A moment bootstrap for the extended Hubbard model on the square lattice with diagonal bonds at n = 3/4

Spin-½ electrons move on an infinite two-dimensional lattice. The bond vectors, in the lattice basis, are of two types:
  α (sides): (1,0), (0,1), with t = 1, V = 0.5
  β (diagonals): (1,1), (1,−1), with t = −0.3, V = 0.15
Each site has eight bonds.

  H = Σ_bonds [−t T_ij + V n_i n_j] + Σ_sites U d_i,

with T_ij = Σ_σ (c†_iσ c_jσ + h.c.), n_i = n_i↑ + n_i↓ and d_i = n_i↑ n_i↓. Here U = 4. There are n = 3/4 electrons per site, and e is the ground-state energy per site. Which families of operators raise the lower bound on e most?

Bounds on e are rounded outwards (lower ones down, upper ones up). Gaps and percentages come from the rounded bounds.

For any operators O_a, the matrix ⟨O_a† O_b⟩ is positive semidefinite. The expectation values (moments) of a ground state averaged over the symmetries of H obey this. So the least energy of all symmetric moments that do, and that have the given density, is a lower bound, which a sum of squares certifies. Sites are named by position, so 10 is the site at (1,0). The equation of motion
  [c↑(11), H] = 0.3 [c↑(00) + c↑(02) + c↑(20) + c↑(22)] − [c↑(01) + c↑(10) + c↑(12) + c↑(21)] + 4 n↓(11) c↑(11) + 0.15 [n(00) + n(02) + n(20) + n(22)] c↑(11) + 0.5 [n(01) + n(10) + n(12) + n(21)] c↑(11)
suggests which O to try.

Positive density matrices on single bonds, kept throughout, give e ≥ −3.0809. At that optimum the amplitudes g = ⟨c†_i↑ c_j↑⟩ around a site have Σg² = 8 × 0.37444² ≈ 1.122, above Pauli's limit ⟨n↑⟩(1 − ⟨n↑⟩) = 0.375 × 0.625 ≈ 0.234. Operators are taken from windows: those of radius 0 to 3, counted in bonds, around the sites 00 01 10 hold 3, 15, 35 and 63 sites. Taking as O every c_i and c†_i in the largest window gives −0.7920. That optimum has Σg² = 4 × 0.190² + 4 × 0.030² ≈ 0.148. The site is empty, spin up, spin down or doubly occupied with probabilities 0.2543, 0.3707, 0.3707 and 0.0043, for which Cauchy–Schwarz allows 0.3707(√0.2543 + √0.0043)² ≈ 0.120, so no state has these moments. Adding b_iσ = (2n_i,−σ − 1)c_iσ gives −0.6634. With windows of radius 0, 1, 2 and 3 this bound is −1.3563, −0.7362, −0.6801 and −0.6634.

Upper bounds come from trial states. Uncorrelated sites, filled at random so as to minimize just the on-site terms, have energy 0.73125. A Hartree–Fock state in a quadrupled cell (local spins up to 0.20, hardly any net spin) gives e ≤ −0.2356. Separate strips holding 3/4 of the bonds, in matrix-product states of bond dimension 120, give e ≤ −0.2480. A gap is the distance from a lower bound to −0.2480, relative to the energy 0.73125 + 0.2480 ≈ 0.9793 gained over the uncorrelated sites.

Each round now tries every remaining family and keeps the best. One-site operators fill the window of radius 1, and the others that of radius 0, which has 3 bonds. Here a pair i, j is a bond; a triple i, j, k is any three connected sites; ñ_i = n_i − 1; S is the spin. Adjoints and all spin components are included. The 4-site ρ is the density matrix of the sites 00 01 10 11. Each entry is the rise of the rounded lower bound, in percent of the distance 0.4154 from −0.6634 to the upper bound, and 0 stands for anything under 0.05.
family | new moments at first | round 1 | round 2 | round 3 | round 4 | round 5 | round 6
{n_i, n_i², S_i, c†_i c_j} | 60 | 17.2 | 0.1 | 1.0 | kept | kept | kept
{c_i c_i, c_i c_j} | 21 | 0 | 0 | 0 | 0.4 | 0 | 0
ñ_i c_j | 145 | 25.9 | kept | kept | kept | kept | kept
S_i c_j | 146 | 1.0 | 2.6 | kept | kept | kept | kept
c†_i c_j c_j | 148 | 0 | 0.5 | 0.8 | 1.3 | 0.5 | kept
S_i S_j | 2 | 0 | 0 | 0 | 0 | 0 | 0
ñ_i ñ_j | 2 | 0 | 0 | 0 | 0 | 0 | 0
c†_i c_j c_k | 370 | 0 | 0 | 0.3 | 0.7 | 0.1 | 0.1
ñ_i ñ_j c_k | 203 | 0 | 0.2 | 0.3 | 0 | 0 | 0
4-site ρ | 157 | 15.2 | 0.6 | 0.7 | 1.4 | kept | kept
Once ñ_i c_j is in, the gain from S_i c_j grows from 1.0% to 2.6%. Once S_i c_j is in, the gain from {n_i, n_i², S_i, c†_i c_j} grows from 0.1% to 1.0%. Most of what {n_i, n_i², S_i, c†_i c_j} offered in round 1 is also supplied by ñ_i c_j. Most of what 4-site ρ offered in round 1 is also supplied by ñ_i c_j.

In the ladder each row adds to those above it. The last columns are some uncertified means at one optimum. Sums and limits use their unrounded values.
added | moments | largest matrix | seconds for this solve alone | lower bound | gap | d_i | T_ij on α | n_i n_j on α | T_ij on β | S_i·S_j on α | Σg² | its Cauchy–Schwarz limit
bonds only | 18 | 4 | <0.1 | −3.0809 | 289% | 0.117 | 1.498 | 0.267 | −1.498 | −0.200 | 1.122 | 0.232
c_i | 51 | 63 | 0.1 | −0.7920 | 56% | 0.004 | 0.760 | 0.491 | 0.120 | −0.369 | 0.148 | 0.120
b_i | 117 | 126 | 0.8 | −0.6634 | 42% | 0.067 | 0.734 | 0.366 | 0.101 | −0.150 | 0.137 | 0.208
ñ_i c_j | 262 | 132 | 0.7 | −0.5560 | 31% | 0.030 | 0.677 | 0.480 | 0.066 | −0.187 | 0.116 | 0.171
S_i c_j | 406 | 138 | 1 | −0.5454 | 30% | 0.038 | 0.682 | 0.464 | 0.075 | −0.080 | 0.118 | 0.180
{n_i, n_i², S_i, c†_i c_j} | 450 | 138 | 1 | −0.5412 | 30% | 0.038 | 0.684 | 0.470 | 0.073 | −0.085 | 0.118 | 0.180
4-site ρ | 590 | 138 | 2 | −0.5353 | 29% | 0.038 | 0.683 | 0.474 | 0.065 | −0.078 | 0.118 | 0.181
c†_i c_j c_j | 727 | 144 | 2 | −0.5334 | 29% | 0.039 | 0.683 | 0.474 | 0.064 | −0.080 | 0.117 | 0.181
c†_i c_j c_k | 1078 | 150 | 3 | −0.5328 | 29% | 0.039 | 0.682 | 0.474 | 0.063 | −0.079 | 0.117 | 0.181
all the others at once | 1301 | 153 | 3 | −0.5326 | 29% | 0.039 | 0.682 | 0.474 | 0.063 | −0.079 | 0.117 | 0.181
A spin with eight neighbours has Σ_j S_i·S_j ≥ −2.5. In the row 'c_i', a site holds a spin with probability 0.741, which allows −1.853, yet the sum is −1.981. The later rows respect this to 0.01.

From the bound −0.5328 after round 6, leaving out c_i costs 0.1624; b_i costs 0.0920; ñ_i c_j costs 0.0178; S_i c_j costs 0.0114; {n_i, n_i², S_i, c†_i c_j} costs 0.0057; c†_i c_j c_j costs 0.0021; 4-site ρ costs 0.0018; c†_i c_j c_k costs 0.0006.

The gap 0.2846 of the best bound splits among the terms of H by the difference of their uncertified means:
term | coefficient per site | mean in the bound | in the best trial state | part of the gap
d_i | 4 | 0.03866 | 0.06002 | 0.0854
T_ij on α bonds | −2 | 0.68181 | 0.61315 | 0.1373
n_i n_j on α bonds | 1 | 0.47405 | 0.50502 | 0.0310
T_ij on β bonds | 0.6 | 0.06329 | 0.10888 | 0.0274
n_i n_j on β bonds | 0.3 | 0.54788 | 0.55933 | 0.0034
These approximate parts add up to 0.2845.

Result: −0.5326 ≤ e ≤ −0.2480, a gap of 29%. The best mean-field energy found, −0.2356, is too high by 0.0124 to 0.2970.